Do the charges −1, −0.95 and 1.1 bind at masses 1, 1/2 and 1/2?

In the 3D continuum (ħ = 1), three particles with masses 1, 1/2 and 1/2 and charges −1, −0.95 and 1.1 have
H = p₁²/2 + p₂² + p₃² + 0.95/r₁₂ − 1.1/r₁₃ − 1.045/r₂₃.
E is the bottom of the spectrum at zero total momentum, with no exchange symmetry imposed.

Final and intermediate bounds are rounded outwards (lower ones down, upper ones up), with their coefficients rounded in the safe direction. Percentages come from the printed numbers.

1. The threshold. The atom 13 has reduced mass 1/3 and energy −121/600 and the atom 23 has reduced mass 1/4 and energy −0.136503125, so binding means E < −121/600 ≈ −0.20167. Far away, particle 2 feels −0.095/r, which guarantees some binding but not how much.

2. One exponential. Any state's mean energy bounds E from above. Put r₁₂ = x + y, r₁₃ = x + z, r₂₃ = y + z, with volume r₁₂r₁₃r₂₃ dx dy dz. For the weight exp(−αx − βy − γz), let Π = αβγ. In units of 1/Π³, the overlap (the integral of 1) is 2(α + β + γ)(αβ + αγ + βγ) − 4Π, and the integral of 1/r₁₂ is 2α²β² + (α + β + γ)Π. By parts, ψ = e^(−F) has ⟨p²⟩ = ⟨∇²F⟩/2. Between two exponentials with exponents a, b and a′, b′ at a particle, its p² gives (a + b)(a′ + b′) − (ab′ + a′b)(1 − cos θ), with θ the angle there, and the integral of 1 − cos θ₁ is 4α²(β + γ). Take ψ = exp(−11r₁₃/2 − r₂₃/2).
ψ² has (α, β, γ) = (11, 1, 12), Π = 132 and overlap 2·24·155 − 4·132 = 6912. 1/r₁₂ gives 2·11² + 3168 = 3410, 1/r₁₃ gives 2·132² + 3168 = 38016 and 1/r₂₃ gives 2·12² + 3168 = 3456.
Then p₁² gives (11/2)·38016 = 209088, p₂² gives (1/2)·3456 = 1728 and p₃² gives (11/2)·38016 + (1/2)·3456 = 210816. The kinetic energy is (1/2)·209088 + 1728 + 210816 = 317088 and the net attraction is −0.95·3410 + 1.1·38016 + 1.045·3456 = 42189.62.
Multiplying the exponents by λ gives ⟨H⟩ ≤ 45.875λ² − 6.10382λ. At λ ≈ 0.06653, E ≤ −6.10382²/(4·45.875) ≤ −0.20303. That is 0.68% below −121/600.

3. Two exponentials. Take ψ = φ + 2χ/3, with φ = exp(−r₁₂ − 12r₁₃ − r₂₃) and χ = exp(2r₁₂ − 8r₁₃ − 11r₂₃).
φ² has (α, β, γ) = (26, 4, 26), Π = 2704 and overlap 2·56·884 − 4·2704 = 88192. 1/r₁₂ gives 2·104² + 151424 = 173056, 1/r₁₃ gives 2·676² + 151424 = 1065376 and 1/r₂₃ gives 2·104² + 151424 = 173056.
Then p₁² gives 173056 + 12·1065376 = 12957568, p₂² gives 173056 + 173056 = 346112 and p₃² gives 12·1065376 + 173056 = 12957568. The kinetic energy is (1/2)·12957568 + 346112 + 12957568 = 19782464 and the net attraction is −0.95·173056 + 1.1·1065376 + 1.045·173056 = 1188353.92.
φχ has (α, β, γ) = (19, 11, 32), Π = 6688 and overlap 2·62·1169 − 4·6688 = 118204. 1/r₁₂ gives 2·209² + 414656 = 502018, 1/r₁₃ gives 2·608² + 414656 = 1153984 and 1/r₂₃ gives 2·352² + 414656 = 662464. The three 1 − cos θ give 62092, 24684 and 122880.
Then p₁² gives 78·118204 + 16·62092 = 10213384, p₂² gives 18·118204 − 9·24684 = 1905516 and p₃² gives 247·118204 − 140·122880 = 11993188. The kinetic energy is (1/2)·10213384 + 1905516 + 11993188 = 19005396 and the net attraction is −0.95·502018 + 1.1·1153984 + 1.045·662464 = 1484740.18.
χ² has (α, β, γ) = (12, 18, 38), Π = 8208 and overlap 2·68·1356 − 4·8208 = 151584. 1/r₁₂ gives 2·216² + 558144 = 651456, 1/r₁₃ gives 2·456² + 558144 = 974016 and 1/r₂₃ gives 2·684² + 558144 = 1493856.
Then p₁² gives −2·651456 + 8·974016 = 6489216, p₂² gives −2·651456 + 11·1493856 = 15129504 and p₃² gives 8·974016 + 11·1493856 = 24224544. The kinetic energy is (1/2)·6489216 + 15129504 + 24224544 = 42598656 and the net attraction is −0.95·651456 + 1.1·974016 + 1.045·1493856 = 2013613.92.
Relative to φ², the other two have the weights (4/3)·(169/418)³ ≈ 0.08811909 and (4/9)·(169/513)³ ≈ 0.01589006. The sums are about 101016.7 for the norm, 22134100 for the kinetic energy and 1351184 for the attraction.
Multiplying the exponents by λ gives ⟨H⟩ ≤ 219.114λ² − 13.3758λ. At λ ≈ 0.03052, E ≤ −13.3758²/(4·219.114) ≤ −0.20413.

Result: E ≤ −0.20413. The system is bound by at least 0.20413 − 121/600 ≥ 0.00246, or about 1.2% of the atom's binding energy. A large basis gives −0.20555 (uncertified), so the proof finds about 63% of the binding.
Step 3's state has ⟨1/r₁₂⟩ ≤ 0.0688, ⟨1/r₁₃⟩ ≈ 0.357 and ⟨1/r₂₃⟩ ≈ 0.0771. So it stays below −121/600 while the coefficient of 1/r₁₂ is under 0.95 + 0.00246/0.0688 ≥ 0.985.

Second case. Three particles with masses 1, 1/2 and 1/2 and charges −1, −1.05 and 1.1 have
H = p₁²/2 + p₂² + p₃² + 1.05/r₁₂ − 1.1/r₁₃ − 1.155/r₂₃.

1. The threshold. The atom 13 has reduced mass 1/3 and energy −121/600 and the atom 23 has reduced mass 1/4 and energy −0.166753125, so binding means E < −121/600 ≈ −0.20167. Far away, particle 2 feels −0.105/r, which guarantees some binding but not how much.

2. One exponential. Take ψ = exp(−9r₁₃/2 − r₂₃/2).
ψ² has (α, β, γ) = (9, 1, 10), Π = 90 and overlap 2·20·109 − 4·90 = 4000. 1/r₁₂ gives 2·9² + 1800 = 1962, 1/r₁₃ gives 2·90² + 1800 = 18000 and 1/r₂₃ gives 2·10² + 1800 = 2000.
Then p₁² gives (9/2)·18000 = 81000, p₂² gives (1/2)·2000 = 1000 and p₃² gives (9/2)·18000 + (1/2)·2000 = 82000. The kinetic energy is (1/2)·81000 + 1000 + 82000 = 123500 and the net attraction is −1.05·1962 + 1.1·18000 + 1.155·2000 = 20049.9.
Multiplying the exponents by λ gives ⟨H⟩ ≤ 30.875λ² − 5.01247λ. At λ ≈ 0.08117, E ≤ −5.01247²/(4·30.875) ≤ −0.20344. That is 0.88% below −121/600.

3. Two exponentials. Take ψ = φ + 0.9χ, with φ = exp(−r₁₂ − 11r₁₃ − r₂₃) and χ = exp(2r₁₂ − 7r₁₃ − 10r₂₃).
φ² has (α, β, γ) = (24, 4, 24), Π = 2304 and overlap 2·52·768 − 4·2304 = 70656. 1/r₁₂ gives 2·96² + 119808 = 138240, 1/r₁₃ gives 2·576² + 119808 = 783360 and 1/r₂₃ gives 2·96² + 119808 = 138240.
Then p₁² gives 138240 + 11·783360 = 8755200, p₂² gives 138240 + 138240 = 276480 and p₃² gives 11·783360 + 138240 = 8755200. The kinetic energy is (1/2)·8755200 + 276480 + 8755200 = 13409280 and the net attraction is −1.05·138240 + 1.1·783360 + 1.155·138240 = 876211.2.
φχ has (α, β, γ) = (17, 10, 29), Π = 4930 and overlap 2·56·953 − 4·4930 = 87016. 1/r₁₂ gives 2·170² + 276080 = 333880, 1/r₁₃ gives 2·493² + 276080 = 762178 and 1/r₂₃ gives 2·290² + 276080 = 444280. The three 1 − cos θ give 45084, 18400 and 90828.
Then p₁² gives 60·87016 + 15·45084 = 5897220, p₂² gives 16·87016 − 8·18400 = 1245056 and p₃² gives 204·87016 − 117·90828 = 7124388. The kinetic energy is (1/2)·5897220 + 1245056 + 7124388 = 11318054 and the net attraction is −1.05·333880 + 1.1·762178 + 1.155·444280 = 1000965.2.
χ² has (α, β, γ) = (10, 16, 34), Π = 5440 and overlap 2·60·1044 − 4·5440 = 103520. 1/r₁₂ gives 2·160² + 326400 = 377600, 1/r₁₃ gives 2·340² + 326400 = 557600 and 1/r₂₃ gives 2·544² + 326400 = 918272.
Then p₁² gives −2·377600 + 7·557600 = 3148000, p₂² gives −2·377600 + 10·918272 = 8427520 and p₃² gives 7·557600 + 10·918272 = 13085920. The kinetic energy is (1/2)·3148000 + 8427520 + 13085920 = 23087440 and the net attraction is −1.05·377600 + 1.1·557600 + 1.155·918272 = 1277484.16.
Relative to φ², the other two have the weights 1.8·(1152/2465)³ ≈ 0.1837296 and 0.81·(36/85)³ ≈ 0.06153692. The sums are about 93013.7 for the norm, 16909500 for the kinetic energy and 1138730 for the attraction.
Multiplying the exponents by λ gives ⟨H⟩ ≤ 181.796λ² − 12.2426λ. At λ ≈ 0.03367, E ≤ −12.2426²/(4·181.796) ≤ −0.20611.

Result: E ≤ −0.20611. The system is bound by at least 0.20611 − 121/600 ≥ 0.00444, or about 2.2% of the atom's binding energy. A large basis gives −0.20888 (uncertified), so the proof finds about 62% of the binding.
Step 3's state has ⟨1/r₁₂⟩ ≤ 0.0807, ⟨1/r₁₃⟩ ≈ 0.347 and ⟨1/r₂₃⟩ ≈ 0.100. So it stays below −121/600 while the coefficient of 1/r₁₂ is under 1.05 + 0.00444/0.0807 ≥ 1.105.